⁴³Ca in the s1/2–d3/2–f7/2 shell model with a surface delta force

⁴³Ca is modelled as six protons and nine neutrons outside an inert ²⁸Si core, in the finite basis of the orbits 1s1/2, 0d3/2 and 0f7/2 at ε = 0, 1.3 and 3.6 MeV. They interact only through the surface delta force −4πA δ(Ω₁₂), with all radial integrals set to 1 and A = 0.5 MeV. Bound the ground-state energy E, the lowest of 472,669 levels.

Bounds are rounded outwards (lower ones down, upper ones up). Gaps come from the printed numbers, and each set of other percentages is rounded to sum to 100%, counting any unlisted rest.

Some diagonal elements of the interaction V, in MeV:
d3/2–d3/2, J = 0…3: −1.00, −0.60, −0.20, −0.60
d3/2–f7/2, J = 2…5: −1.71, −0.57, −0.38, −0.73 (T = 0) and 0, −0.19, 0, −0.61 (T = 1)
f7/2–f7/2, J = 0…7: −2.00, −1.05, −0.48, −0.49, −0.23, −0.47, −0.12, −0.82
Between J = 0 pairs in s1/2, d3/2, f7/2, V ≈ [−0.50, −0.71, −1.00; −0.71, −1.00, −1.41; −1.00, −1.41, −2.00].

Average over all determinants of protons (s1/2)² (d3/2)⁴, neutrons (s1/2)² (d3/2)⁴ (f7/2)³. Pair counts times means of the unrounded V, isospin 0 then 1, are 3·(−0.500) + 3·(−0.500) for s1/2–s1/2, 8·(−0.750) + 24·(−0.250) for s1/2–d3/2, 3·(−0.750) + 9·(−0.250) for s1/2–f7/2, 10·(−0.600) + 18·(−0.333) for d3/2–d3/2, 6·(−0.750) + 18·(−0.250) for d3/2–f7/2 and 3·(−0.286) for f7/2–f7/2. With Σε = 21.2, this centroid gives E ≤ −20.15.

H is the sum over 105 pairs of V + (ε₁ + ε₂)/14, whose lowest eigenvalues, with their (J, T), are at least −3.166 (0⁺, 1), −2.002 (1⁺, 0), −1.365 (2⁻, 0) and −1.054 (4⁻, 0). So E ≥ 105·(−3.166) ≥ −332.43. By Sasaki's bound one pair state holds at most (15 − 1)/2 = 7 pairs, so filling the multiplets gives E ≥ 21·(−3.166) + 21·(−2.002) + 35·(−1.365) + 28·(−1.054) ≥ −185.82.

Minimizing ⟨H⟩ over two-body density matrices that obey necessary conditions gives a lower bound. Coupled to good angular momentum, the matrix has 47 entries, with ⟨T²⟩ ≥ 15/4. D, Q and G require ⟨O†O⟩ ≥ 0 for O = aa, a†a† and a†a, and T1 and T2 require ⟨O†O + OO†⟩ ≥ 0 for a†a†a† and a†a†a, in blocks labelled by the rank, parity and isospin of O. Where a row's optimum clearly violates a block not yet imposed, one is named. The last row gives up isospin averaging, to fix exactly Z = 6 valence protons.
conditions | blocks, largest size | E ≥ | gap | violated eigenvalue | time
D | 18, 4 | −332.33 | 7194% | G(1⁺, 0): −8.5 | 30 ms
DQ | 36, 4 | −248.17 | 5228% | G(1⁺, 0): −5.5 | 70 ms
DG | 42, 5 | −32.46 | 188% | Q(1⁺, 0): −0.19 | 0.1 s
DQG | 60, 5 | −31.40 | 163% | T2(7/2⁻, 1/2): −0.19 | 0.1 s
+T1 | 93, 13 | −30.71 | 147% | T2(1/2⁺, 1/2): −0.13 | 0.2 s
+T2 | 132, 38 | −27.47 | 71% | – | 1 s
+sharp Z | 144, 76 | −26.25 | 43% | – | 9 s
From above, Hartree–Fock (0.2 s) gives −20.58 and diagonalization in the better parity sector (236,309 states, 45 s) gives −24.43. So −26.25 ≤ E ≤ −24.43 MeV, with the lower bound from the +sharp Z row, whose own certificate isn't printed. Gaps to that upper bound are shares of 4.28 MeV, the trial state's gain below the centroid.

In the trial state, the DQG certificate's squares make up its gap of 6.97 MeV (G 89%, Q 10%, D 1%). Of its 24 G blocks, these matter most. Listed, from unrounded values, are the lowest eigenvalue at the DQ optimum, the MeV lost if the block is dropped, its squares' value in the trial state, and the main transitions in its leading square.
block | eigenvalue | loss | value | transitions
(1⁺, 0) | −5.50 | 6.4 | 0.41 | 62% f7/2→f7/2, 34% d3/2→d3/2
(3⁺, 0) | −5.50 | 4.9 | 0.37 | 97% f7/2→f7/2
(1⁺, 1) | −1.50 | 3.5 | 0.96 | 44% f7/2→f7/2, 20% d3/2→d3/2, 15% d3/2→s1/2
(2⁻, 1) | −1.39 | 2.9 | 1.01 | 82% f7/2→d3/2, 18% d3/2→f7/2
(2⁻, 0) | −5.11 | 2.1 | 0.35 | 77% f7/2→d3/2, 23% d3/2→f7/2
(5⁺, 0) | −5.50 | 2.0 | 0.30 | 100% f7/2→f7/2
(3⁻, 0) | −5.11 | 1.0 | 0.42 | 40% f7/2→s1/2, 28% f7/2→d3/2, 19% s1/2→f7/2
(4⁻, 0) | −5.11 | 0.79 | 0.38 | 50% f7/2→d3/2, 30% f7/2→s1/2, 13% d3/2→f7/2

The orbits' occupations (uncertified), and the number of pairs in the fullest J = 0 isotriplet, with I the total spin:
optimum | s1/2 | d3/2 | f7/2 | pairs | ⟨I²⟩
DQ | 2.46 | 4.54 | 8.00 | 78.19 | −1541.4
DQG | 3.07 | 5.72 | 6.20 | 4.30 | 0.7
+T1 | 3.21 | 5.76 | 6.04 | 4.29 | 0.4
+T2 | 3.65 | 6.57 | 4.78 | 3.54 | 3.9
Hartree–Fock | 4.00 | 8.00 | 3.00 | 3.00 | 14.9
diagonalization | 3.72 | 6.95 | 4.33 | 3.32 | 15.8

With ⟨H⟩ ≤ −24.43 added, the last rung proves that the lowest state has, on average, 2.53 to 4.00 nucleons in s1/2, 4.72 to 7.91 in d3/2 and 3.20 to 6.81 in f7/2. So d3/2 holds at least 0.09 fewer than the 8 of simple filling.